A sum of squares for the transverse-field Ising model on a square with a triangular roof

Each site has a spin ½ with Pauli matrices X, Y, Z, and a string is a product of these. Enclose the lowest eigenvalue E₀ of
  (a) H = −Z₁Z₂ − Z₁Z₄ − Z₁Z₅ − Z₂Z₃ − Z₂Z₅ − Z₃Z₄ − X₁ − X₂ − X₃ − X₄ − X₅
  (b) H = 2Z₁Z₂ + 4Z₁Z₄ + 2Z₁Z₅ + 4Z₂Z₃ + 2Z₂Z₅ + 4Z₃Z₄ − 5X₁ − 5X₂ − X₃ − X₄ − 5X₅

Bounds are rounded outwards (lower ones down, upper ones up). Unless stated otherwise, percentages come from the rounded numbers as printed.

(a) Giving each term its own lowest eigenvalue, E₀ ≥ −11. The aim is to write the energy as a constant plus squares A†A, whose means cannot be negative. H is unchanged by the site permutation (1 2)(3 4). Average the ground state over the group that this generates, and write ≃ between operators that then have equal means. Then H ≃ −Z₁Z₂ − 2Z₁Z₄ − 2Z₁Z₅ − Z₃Z₄ − 2X₁ − 2X₃ − X₅. In A†A, two strings with real coefficients leave a cross term only if they commute, and a relative factor i reverses that. Take
  A₁ = 4 − Z₁Z₂ + Z₂Z₃ − 4X₁ − 3iY₁Z₂ − iZ₁Y₄ − 2iZ₁Y₅ − 2Z₁Z₃
    A₁†A₁ = 52 − 36Z₁Z₂ + 12Z₂Z₃ − 26X₁ − 18Z₁Z₃ + 4X₁Z₂Z₃ + 8Y₁Y₄ + 16Y₁Y₅ + 4Y₄Y₅ ≃ 52 − 36Z₁Z₂ + 12Z₁Z₄ − 26X₁ − 18Z₁Z₃ + 4X₁Z₂Z₃ + 8Y₁Y₄ + 16Y₁Y₅ + 4Y₃Y₅
  A₂ = 8Z₂ − 9Z₅ − 4iY₂ − iY₃ + 4iY₅
    A₂†A₂ = 178 − 144Z₂Z₅ − 64X₂ − 72X₅ + 8Y₂Y₃ − 32Y₂Y₅ − 8Y₃Y₅ ≃ 178 − 144Z₁Z₅ − 64X₁ − 72X₅ + 8Y₁Y₄ − 32Y₁Y₅ − 8Y₃Y₅
  A₃ = 7Z₂ + 3Z₄ − 12Z₃ − 2iY₂ + 6iY₃
    A₃†A₃ = 242 + 42Z₂Z₄ − 168Z₂Z₃ − 28X₂ − 72Z₃Z₄ − 144X₃ − 24Y₂Y₃ ≃ 242 + 42Z₁Z₃ − 168Z₁Z₄ − 28X₁ − 72Z₃Z₄ − 144X₃ − 24Y₁Y₄
Let W = 2A₁†A₁ + A₂†A₂ + A₃†A₃, and compare it with the energy term by term:
operator | coefficient in W | in 72H
Z₁Z₂ | 2·(−36) = −72 | −72
Z₁Z₄ | 2·12 − 168 = −144 | −144
Z₁Z₅ | −144 | −144
Z₃Z₄ | −72 | −72
X₁ | 2·(−26) − 64 − 28 = −144 | −144
X₃ | −144 | −144
X₅ | −72 | −72
Z₁Z₃ | 2·(−18) + 42 = 6 | 0
X₁Z₂Z₃ | 2·4 = 8 | 0
Y₁Y₄ | 2·8 + 8 − 24 = 0 | 0
Y₁Y₅ | 2·16 − 32 = 0 | 0
Y₃Y₅ | 2·4 − 8 = 0 | 0
1 | 2·52 + 178 + 242 = 524 | 0
So 72H ≃ W − 524 − 6Z₁Z₃ − 8X₁Z₂Z₃. As ⟨W⟩ ≥ 0 and no string's mean exceeds 1 in size, E₀ ≥ (−524 − 6 − 8)/72 = −269/36 ≥ −7.4723.

For an upper bound, take these blocks side by side (unnormalized, with Z = 1 on ↑):
  6|↑↑⟩ + |↑↓⟩ + |↓↑⟩ on sites 1 and 2, with ⟨X₁⟩ = ⟨X₂⟩ = 6/19, ⟨Z₁⟩ = ⟨Z₂⟩ = 18/19, ⟨Z₁Z₂⟩ = 17/19
  7|↑↑⟩ + 2|↑↓⟩ + 2|↓↑⟩ + |↓↓⟩ on sites 3 and 4, with ⟨X₃⟩ = ⟨X₄⟩ = 16/29, ⟨Z₃⟩ = ⟨Z₄⟩ = 24/29, ⟨Z₃Z₄⟩ = 21/29
  4|↑⟩ + |↓⟩ on site 5, with ⟨X₅⟩ = 8/17, ⟨Z₅⟩ = 15/17
A term's mean is the product of its parts' means in the blocks. This gives ⟨H⟩ = −17/19 − (18/19)·(24/29) − (18/19)·(15/17) − (18/19)·(24/29) − (18/19)·(15/17) − 21/29 − 6/19 − 6/19 − 16/29 − 16/29 − 8/17 ≤ −7.0643.

Hence −7.4723 ≤ E₀ ≤ −7.0643, a gap of 5.8% of the trial energy's depth below the spectrum's mean (at 0). Numerically (uncertified) E₀ ≈ −7.1923, so the lower bound has 69% of the slack. Of the unrounded lower bound's slack in the ground state, in shares rounded to add up, the squares in turn hold 39%, 11%, 14%, and the leftover terms 36%.

(b) Term by term, E₀ ≥ −35. Average as before. Then H ≃ 2Z₁Z₂ + 8Z₁Z₄ + 4Z₁Z₅ + 4Z₃Z₄ − 10X₁ − 2X₃ − 5X₅. Take
  A₁ = 2 + 2Z₁Z₂ − Z₁Z₄ + 6Z₁Z₅ − 6iZ₁Y₅ − Z₁Z₃
    A₁†A₁ = 82 + 8Z₁Z₂ − 4Z₁Z₄ + 24Z₁Z₅ − 4Z₁Z₃ − 4Z₂Z₄ + 24Z₂Z₅ − 4Z₂Z₃ − 12Z₄Z₅ + 2Z₃Z₄ − 72X₅ − 12Z₃Z₅ ≃ 82 + 8Z₁Z₂ − 8Z₁Z₄ + 48Z₁Z₅ − 8Z₁Z₃ − 24Z₃Z₅ + 2Z₃Z₄ − 72X₅
  A₂ = 8 + Z₁Z₂ + 5Z₁Z₄ + Z₁Z₅ − 6X₁
    A₂² = 127 + 16Z₁Z₂ + 80Z₁Z₄ + 16Z₁Z₅ − 96X₁ + 10Z₂Z₄ + 2Z₂Z₅ + 10Z₄Z₅ ≃ 127 + 16Z₁Z₂ + 80Z₁Z₄ + 18Z₁Z₅ − 96X₁ + 10Z₁Z₃ + 10Z₃Z₅
  A₃ = 2 + 2Z₃Z₄ − X₄
    A₃² = 9 + 8Z₃Z₄ − 4X₄ ≃ 9 + 8Z₃Z₄ − 4X₃
Let W = 2A₁†A₁ + 5A₂² + 23A₃²:
operator | in W | in 48H
Z₁Z₂ | 2·8 + 5·16 = 96 | 96
Z₁Z₄ | 2·(−8) + 5·80 = 384 | 384
Z₁Z₅ | 2·48 + 5·18 = 186 | 192
Z₃Z₄ | 2·2 + 23·8 = 188 | 192
X₁ | 5·(−96) = −480 | −480
X₃ | 23·(−4) = −92 | −96
X₅ | 2·(−72) = −144 | −240
Z₁Z₃ | 2·(−8) + 5·10 = 34 | 0
Z₃Z₅ | 2·(−24) + 5·10 = 2 | 0
1 | 2·82 + 5·127 + 23·9 = 1006 | 0
So 48H ≃ W − 1006 + 6Z₁Z₅ + 4Z₃Z₄ − 4X₃ − 96X₅ − 34Z₁Z₃ − 2Z₃Z₅. Thus E₀ ≥ (−1006 − 6 − 4 − 4 − 96 − 34 − 2)/48 = −24.

For an upper bound, take these blocks side by side:
  2|↑↓↑⟩ + 5|↓↓↑⟩ on sites 1, 3 and 4, with ⟨X₁⟩ = 20/29, ⟨Z₁⟩ = ⟨Z₁Z₄⟩ = −21/29, ⟨X₃⟩ = ⟨X₄⟩ = 0, ⟨Z₃⟩ = ⟨Z₃Z₄⟩ = −1
  6|↑↑⟩ + 6|↑↓⟩ + 3|↓↑⟩ + 2|↓↓⟩ on sites 2 and 5, with ⟨X₂⟩ = 12/17, ⟨Z₂⟩ = 59/85, ⟨X₅⟩ = 84/85, ⟨Z₅⟩ = 1/17, ⟨Z₂Z₅⟩ = −1/17
This gives ⟨H⟩ = 2·(−21/29)·(59/85) + 4·(−21/29) + 2·(−21/29)·(1/17) + 4·(59/85)·(−1) + 2·(−1/17) + 4·(−1) − 5·(20/29) − 5·(12/17) − 5·(84/85) = −114/5 = −22.8.

Hence −24 ≤ E₀ ≤ −22.8, a gap of 5.3% of the trial energy's depth below the spectrum's mean (at 0). Numerically E₀ ≈ −23.1984, so the lower bound has 67% of the slack. The squares hold 7%, 14%, 19%, and the leftover terms 60%.